10 + 1 unequal charges on the sphere S² with the Coulomb repulsion 1/r

11 classical particles lie on the unit sphere in ℝ³: 10 of kind A with charge q = 1 and 1 of kind B with charge q = 3. A pair at chord distance r has the energy qq′ times 1/r. Enclose the lowest total energy E₀.

Bounds are rounded outwards (lower ones down, upper ones up). Unless stated otherwise, gaps come from the printed bounds, and shares of the gap are rounded so that they add up.

With t = x·y = 1 − r²/2, two unit charges have f(t) = 1/(2 − 2t)^(1/2). The zonal polynomials of S² are P₁ = t, P₂ = (3t² − 1)/2, P₃ = (5t³ − 3t)/2, P₄ = (35t⁴ − 30t² + 3)/8, … By the addition theorem, Σ_ij z_i z_j P_k(t_ij) ≥ 0 for any weights z.

First take z = q. Then any h = Σ c_k P_k ≤ f with c₁, c₂, … ≥ 0 gives E₀ ≥ [169c₀ − 19h(1)]/2, as Σq = 13 and Σq² = 19. That is the Delsarte–Yudin problem for M = 169/19 ≈ 8.895 equal particles. If their low multipoles vanished, a particle's partners would have Σ t^j = M⟨t^j⟩ − 1, with the uniform average ⟨t^j⟩, that is −1, 1.9649, −1, 0.7789, … The best h of degree m touches f at the nodes t of their Gauss or Radau rule, with weights w, and proves 9.5 Σ w f. The table uses the unrounded t and w.
m | t (w) | f(t) | lower bound
1 | −0.127 (7.89) | 0.6662 | 49.96
2 | −1 (1.85), 0.140 (6.05) | 0.5000, 0.7625 | 52.58
3 | −0.693 (3.32), 0.284 (4.57) | 0.5434, 0.8359 | 53.468

A single h touches f at the same t for all pairs, whatever their charges. Instead give pairs of the kinds a and b their own h_ab = c_ab + Σ G_k[a, b] P_k ≤ f. If the matrices G_k are positive semidefinite, each multipole term T_k = ½ Σ_ij q_i q_j G_k[a_i, a_j] P_k(t_ij) is nonnegative, and E is a constant plus Σ_pairs qq′(f − h_ab) + Σ T_k. A certificate of degree 4, checked in interval arithmetic, is
h_AA = 0.836125 + 0.53801 P₁ + 0.29757 P₂ + 0.13202 P₃ + 0.03632 P₄
h_AB = 0.784788 + 0.40912 P₁ + 0.15306 P₂ + 0.02925 P₃ − 0.00541 P₄
The lone B has no pair of its own, and G_k[B, B] = 0.31111, 0.07873, 0.00649, 0.00081. The G_k pass an exact positivity test, with determinants 1.1×10⁻⁶, 3.2×10⁻⁷, 1.2×10⁻⁶, 1.5×10⁻⁷. The constant is qq′c_ab for each pair, less ½q² Σ_k G_k[a, a] for each particle:
E₀ ≥ 45 × 0.836125 + 30 × 0.784788 − 5 × 1.00392 − 4.5 × 0.39714 = 54.362535.

Semidefinite programs give the best certificates. The middle columns are the dual optimum's nearest shell with at least 0.05 partners, as t (partners), and are uncertified.
degree | A around A | A around B | lower bound | seconds
1 | −0.05 (9) | −0.235 (10) | 50.14 | 0.04
2 | 0.248 (6.88) | −0.037 (7.87) | 52.94 | 0.09
4 | 0.47 (4.31) | 0.12 (5.96) | 54.3627 | 0.1
5 | 0.471 (4.26) | 0.155 (5.46) | 54.3921 | 0.1
9 | 0.47 (4.25) | 0.162 (5.37) | 54.3950 | 0.3
16 | 0.47 (4.25) | 0.161 (5.38) | 54.3950 | 0.5

The best of 800 numerical descents (point group C2v) has its nearest pairs in these ranges (up to four in a row).
pairs | t (partners) | energy of all such pairs
A around A | 0.55 to 0.49 (3.2), 0.29 (0.8), 0.16 (0.2), 0.03 (0.2) | 34.45992
A around B | 0.18 (2), 0.09 (4), −0.72 to −0.76 (4) | 20.00049
So 54.3950 ≤ E₀ ≤ 54.4605. Relative to the correlation energy (the 20.54 saved over random positions), the gap is 4.8% with a single h of degree 3, and with matrices 21% at degree 1, 7.4% at 2, 0.48% at 4, 0.33% at 5, 0.32% at 9 and 0.32% at 16.

From unrounded values, the last gap comes from f − h on AA pairs (37%), T₅ (21%), T₄ (11%), T₃ (7%) and other terms, each no larger (24% in all). In the degree-16 certificate, the top eigenvectors of G₁, G₂, …, times the charges, weight a B 2.26, 1.51, 0.58, −0.47, −1.68 times as much as an A, against the charge ratio 3.